Hydrogen in a hard sphere with a field gradient, an electric field and a magnetic field

In atomic units and without spin, H = ½(p + A)² − 1/r + 0.01(2z² − x² − y²) + 0.02z, with A = 0.1(−y, x, 0), in the continuum ball r < 6, with ψ = 0 at its wall. Enclose E, the lowest level with L_z = −1. Levels are counted within that sector.

Bounds are rounded outwards (lower ones and floors down, upper ones up). Gaps come from the printed numbers.

Split off U = 0.01(2z² − x² − y²) + 0.02z + 0.005(x² + y²), which is at least −0.36 − 0.12 = −0.48 in the ball. The rest, including 0.1L_z, separates, and local energies bound its first levels:
level | orbital | at least | with U = −0.48
1 | 2p | −0.1556 | −0.6356
2 | 3d | 0.0803 | −0.3997
3 | 4f | 0.3215 | −0.1585
4 | 3p | 0.3215 | −0.1585
5 | 5g | 0.5875 | 0.1075
6 | 4d | 0.7020 | 0.2220

Try f = r(6 − r)Y(1, −1), where Y(ℓ, m) are normalized spherical harmonics with Condon–Shortley signs.
  (2z² − x² − y²)Y(1, −1) = r²[−(2/5)Y(1, −1) + (6√14/35)Y(3, −1)], and ⟨r²⟩ = 15.
  zY(1, −1) = r[(√5/5)Y(2, −1)], and ⟨r⟩ = 15/4.
  (x² + y²)Y(1, −1) = r²[(4/5)Y(1, −1) − (2√14/35)Y(3, −1)], and ⟨r²⟩ = 15.
With ⟨½p²⟩ = 7/24 and ⟨1/r⟩ = 7/24, E ≤ 7/24 − 7/24 − 0.1 − 0.06 + 0.06 ≤ −0.1000, and the variance is 0.05226. Temple's bound E ≥ ⟨H⟩ − variance/(ρ − ⟨H⟩) needs a floor ρ under level 2 but above ⟨H⟩, and −0.3997 is too low.

To raise it, replace U by sU − 0.48(1 − s), so that every level rises with s. A floor ρ for one level then stays valid at larger s. There, each negative root of (H − ρ)v = μ(H − ρ)²v in a basis gives a floor ρ + 1/μ for one of the levels below (Lehmann). With 105 polynomials, and each s chosen beforehand from their Ritz values:
s | floor used | new floors, from level 1 | seconds, given the matrices
0.15 | 0.2220 for level 6 | −0.5639, −0.3159, −0.0910, −0.0659, 0.1978 | 0.007
0.55 | 0.1978 for level 5 | −0.3748, −0.0965, 0.0882, 0.1779 | 0.008
0.7 | 0.1779 for level 4 | −0.3046, −0.0157, 0.1551 | 0.006
1 | 0.1551 for level 3 | −0.1652, 0.1441 | 0.004
With ρ = 0.1441 as the floor for level 2, the single function f gives about −0.10000 − 0.05226/0.2441, so E ≥ −0.32. Three orthogonal functions, each normalized, do better:
function | row of H | row of H² | coefficient
r(6 − r)Y(1, −1) | −0.1000, 0.1721, 0.0886 | 0.06226, 0.13957, 0.05689 | 15
r(6 − r)(r − 15/4)Y(1, −1) | 0.1721, 0.4333, 0.0686 | 0.13957, 0.69502, 0.12592 | −3
r³(6 − r)Y(3, −1) | 0.0886, 0.0686, 0.5732 | 0.05689, 0.12592, 0.71071 | −1
That mixture has ⟨H⟩ ≈ −35.7625/235 ≈ −0.1522, ⟨H²⟩ ≈ 7.46191/235 ≈ 0.03175 and variance 0.00859, so −0.182 ≤ E ≤ −0.152.

Lehmann's lower bound is Temple's for the best mixture. Here it and Ritz's upper bound use polynomials in r, x, y and z that vanish at the wall, and Δ ≈ 0.309 is the distance to level 2.
degree | functions | Lehmann from 0.1441 | Ritz | gap/Δ | seconds, given the matrices
2 | 1 | −0.32 | −0.09 | 0.74 | 0.003
3 | 3 | −0.185 | −0.152 | 0.11 | 0.005
4 | 6 | −0.1711 | −0.1630 | 0.026 | 0.005
5 | 10 | −0.16581 | −0.16494 | 0.0028 | 0.005
6 | 15 | −0.16531 | −0.16509 | 7.1e-4 | 0.007
8 | 28 | −0.1651262 | −0.1651230 | 1.0e-5 | 0.007
10 | 45 | −0.165123314 | −0.165123291 | 7.4e-8 | 0.004
The first floor, −0.3997, is below E itself.

The best function has ⟨2z² − x² − y²⟩ ≈ −5.89 (f has −6.00), ⟨z⟩ ≈ −0.208 (f has 0) and ⟨x² + y²⟩ ≈ 9.20 (f has 12.0), and its largest weights are 0.98147 on Y(1, −1), 0.01177 on Y(3, −1), 0.00651 on Y(2, −1), 1.6e-4 on Y(4, −1) and 8.8e-5 on Y(5, −1) (uncertified).

Scaling the applied fields:
factor | steps in s | level 2's floor before | after | lower | upper
0.1 | 1 | 0.1223 | 0.1745 | −0.069518 | −0.069517
0.3 | 1 | 0.0063 | 0.1641 | −0.095748 | −0.095747
0.7 | 3 | −0.2257 | 0.1490 | −0.140069 | −0.140068
1 | 4 | −0.3997 | 0.1441 | −0.165124 | −0.165123
1.3 | 5 | −0.5737 | 0.1455 | −0.182670 | −0.182669